The best shape of cluster for the t–J model on the square lattice with diagonal bonds at n = 7/8

Spin-½ electrons move on an infinite two-dimensional lattice, and the operators c are projected so that no site is doubly occupied. The bond vectors, in the lattice basis, are of two types:
  α (sides): (1,0), (0,1), with t = −1, J = 0.2
  β (diagonals): (1,1), (1,−1), with t = −0.5, J = 0.05
Each site has eight bonds.

  H = Σ_bonds [−t T_ij + J(S_i·S_j − (1/4) n_i n_j)],

with T_ij = Σ_σ (c†_iσ c_jσ + h.c.), n_i = n_i↑ + n_i↓ and S_i the spin at i. There are n = 7/8 electrons per site, and e is the ground-state energy per site.

Which of these clusters of eight sites gives the highest lower bound on e? Sites are named by position, so 10 is the site at (1,0).
  (a) 01 03 11 12 21 23 30 34
  (b) 02 03 10 11 21 23 31 32
  (c) 02 03 04 10 11 13 21 23
  (d) 00 01 02 03 10 13 20 21
  (e) 03 11 13 14 20 22 23 32
  (f) 00 01 02 10 11 12 20 22
  (g) 00 01 02 03 10 11 12 13
  (h) 01 02 10 11 12 13 21 22
  (i) 00 01 02 10 11 12 20 21

Bounds are rounded outwards (lower ones down, upper ones up). Gaps come from the printed numbers.

Averaging a ground state over the lattice's symmetries keeps its energy and gives equivalent terms equal means. So if a cluster operator h has the same total coefficient, for each type of term, as one cell of H − μ Σ n_i, then e − 0.875μ = ⟨h⟩, which is at least the lowest level λ of h over all sectors of particle number and Sᶻ. Each bound has its own best μ, and a cluster's means refer to a mixture of the lowest states of h with the right density. A cell has two α bonds and two β bonds, so with the sites numbered as listed, equal weights are:
cluster | bonds | shape | weight of a bond (α, β) | of a site
(a) | α 13 34 35, β 14 24 45 46 57 68 | two triangles, four dangling sites | 2/3, 1/3 | 1/8
(b) | α 12 34 45 57 78, β 14 35 58 68 | two triangles, three dangling sites | 2/5, 1/2 | 1/8
(c) | α 12 23 26 45 57 68, β 15 16 36 47 | three triangles, one dangling site | 1/3, 1/2 | 1/8
(d) | α 12 15 23 34 46 57 78, β 25 36 58 | three triangles | 2/7, 2/3 | 1/8
(e) | α 13 34 37 67 68, β 14 25 26 36 47 78 | four triangles, two dangling sites | 2/5, 1/3 | 1/8
(f) | α 12 14 23 25 36 45 47 56 68, β 15 24 26 35 57 58 | ten triangles | 2/9, 1/3 | 1/8
(g) | α 12 15 23 26 34 37 48 56 67 78, β 16 25 27 36 38 47 | twelve triangles | 1/5, 1/3 | 1/8
(h) | α 12 14 25 34 45 47 56 58 78, β 13 15 24 26 37 48 57 68 | twelve triangles | 2/9, 1/4 | 1/8
(i) | α 12 14 23 25 36 45 47 56 58 78, β 15 24 26 35 48 57 68 | 13 triangles | 1/5, 2/7 | 1/8

Upper bounds come from trial states. Uncorrelated sites, filled at random, have energy −49/512. A Fermi sea with one fixed spin direction on each site (a net spin of 0.44 per site) gives e ≤ −0.5718. Separate strips holding 13/16 of the bonds, in matrix-product states of bond dimension 50, give e ≤ −0.5564. A gap is the distance from a lower bound to −0.5718, relative to the energy −49/512 + 0.5718 ≈ 0.4761 gained over the uncorrelated sites.

Each bound is at its best μ. N lists the particle numbers in one optimal mixture, with uncertified probabilities.
cluster | equal weights | optimized weights | gap | N | seconds
(a) | −1.3452 | −0.8536 | 59% | 7 | 2
(b) | −1.0669 | −0.8868 | 66% | 7 | 2
(c) | −0.9819 | −0.8524 | 59% | 7 | 1
(d) | −0.9616 | −0.8804 | 65% | 7 | 2
(e) | −1.0302 | −0.8206 | 52% | 7 | 3
(f) | −0.8678 | −0.7623 | 40% | 7 | 1
(g) | −0.8159 | −0.7543 | 38% | 7 | 0.6
(h) | −0.8208 | −0.7504 | 38% | 7 | 0.7
(i) | −0.8079 | −0.7511 | 38% | 7 | 1

Cluster (h) is best after optimization, while with equal weights (i) is best. Reweighting helps (a) most, by 0.4916.

The weights of (b), at μ = 4.42, round to
  h = 0.13 T_12 + 0.33 T_34 + 0.53 T_45 + 0.5 T_57 + 0.51 T_78 + 0.2 T_14 + 0.27 T_35 + 0.34 T_58 + 0.19 T_68 + 0.1 S_3·S_4 + 0.04 S_4·S_5 + 0.1 S_5·S_7 + 0.16 S_7·S_8 − 0.01 S_1·S_4 + 0.04 S_3·S_5 + 0.08 S_5·S_8 − 0.01 S_6·S_8 + 0.42 n_1 n_2 + 0.01 n_3 n_4 − 0.26 n_4 n_5 − 0.16 n_5 n_7 − 0.11 n_7 n_8 − 0.01 n_1 n_4 − 0.19 n_5 n_8 + 0.175 n_6 n_8 − 0.68 n_1 − 0.52 n_2 − 0.42 n_3 − 0.62 n_4 − 0.73 n_5 − 0.28 n_6 − 0.51 n_7 − 0.66 n_8.
With 0, 1, 2, … electrons the lowest levels are about 0.00, −1.40, −2.62, −3.60, −4.29, −4.63, −4.754, −4.757, −4.742. The proved minimum gives e ≥ −4.7571 + 4.42 × 0.875 = −0.8896. A separate certificate, not shown, has less rounded coefficients, and its own minimum over all particle numbers gives −0.8868.

For (h), at μ = 3.6, h is the sum over rows of the coefficient times the average of the operators.
operators | equal share | mean at equal shares (uncertified) | optimized coefficient, rounded
T_ij on α bonds, total 2:
  T_12, T_78 | 2/9 | −0.20 | 0.4
  T_14, T_25, T_47, T_58 | 4/9 | −0.32 | 0.88
  T_34, T_56 | 2/9 | −0.18 | 0.47
  T_45 | 1/9 | −0.47 | 0.25
T_ij on β bonds, total 1:
  T_13, T_26, T_37, T_68 | 1/2 | −0.08 | 0.46
  T_15, T_24, T_48, T_57 | 1/2 | −0.31 | 0.54
S_i·S_j on α bonds, total 0.4:
  S_1·S_2, S_7·S_8 | 2/9 | 0.07 | 0.06
  S_1·S_4, S_2·S_5, S_4·S_7, S_5·S_8 | 4/9 | 0.14 | 0.19
  S_3·S_4, S_5·S_6 | 2/9 | −0.21 | 0.07
  S_4·S_5 | 1/9 | 0.10 | 0.08
n_i n_j on α bonds, total −0.1:
  n_1 n_2, n_7 n_8 | 2/9 | 0.78 | 0.24
  n_1 n_4, n_2 n_5, n_4 n_7, n_5 n_8 | 4/9 | 0.65 | −0.18
  n_3 n_4, n_5 n_6 | 2/9 | 0.72 | 0.04
  n_4 n_5 | 1/9 | 0.52 | −0.2
S_i·S_j on β bonds, total 0.1:
  S_1·S_3, S_2·S_6, S_3·S_7, S_6·S_8 | 1/2 | −0.06 | 0.04
  S_1·S_5, S_2·S_4, S_4·S_8, S_5·S_7 | 1/2 | 0.11 | 0.06
n_i n_j on β bonds, total −0.025:
  n_1 n_3, n_2 n_6, n_3 n_7, n_6 n_8 | 1/2 | 0.85 | 0.27
  n_1 n_5, n_2 n_4, n_4 n_8, n_5 n_7 | 1/2 | 0.65 | −0.295
n_i, total −3.6:
  n_1, n_2, n_7, n_8 | 1/2 | 0.89 | −1.86
  n_3, n_6 | 1/4 | 0.96 | −0.7
  n_4, n_5 | 1/4 | 0.76 | −1.04
The levels are about 0.00, −0.89, −1.78, −2.54, −3.26, −3.64, −3.895, −3.902, −3.861. The proved minimum gives e ≥ −3.9017 + 3.6 × 0.875 = −0.7517. A separate certificate with less rounded coefficients gives −0.7504. Equal weights let ⟨S_1·S_4⟩ exceed ⟨S_3·S_4⟩ by 0.35, and the optimum brings both to about 0.13.

The gap 0.1786 of (h) splits among the terms of H by the difference of their uncertified means:
term | coefficient per site | mean in the bound | in the best trial state | part of the gap
T_ij on α bonds | 2 | −0.245 | −0.204 | 0.082
T_ij on β bonds | 1 | −0.232 | −0.164 | 0.068
S_i·S_j on α bonds | 0.4 | 0.127 | 0.189 | 0.025
n_i n_j on α bonds | −0.1 | 0.750 | 0.755 | −0.001
S_i·S_j on β bonds | 0.1 | 0.142 | 0.190 | 0.005
n_i n_j on β bonds | −0.025 | 0.750 | 0.759 | −0.0002

Two shapes can share H, each adding its own λ. Pairing (h) with (a), (b), (c), (d), (e), (f), (g) or (i) gains nothing at this precision.

Result: −0.7504 ≤ e ≤ −0.5718, a gap of 38%. The lower bound comes from the separate certificate for cluster (h).

With J tripled, the optimized bounds become (a) −1.1956, (b) −1.2432, (c) −1.1991, (d) −1.2450, (e) −1.1520, (f) −1.0812, (g) −1.0508, (h) −1.0479 and (i) −1.0597, so the lead is unchanged.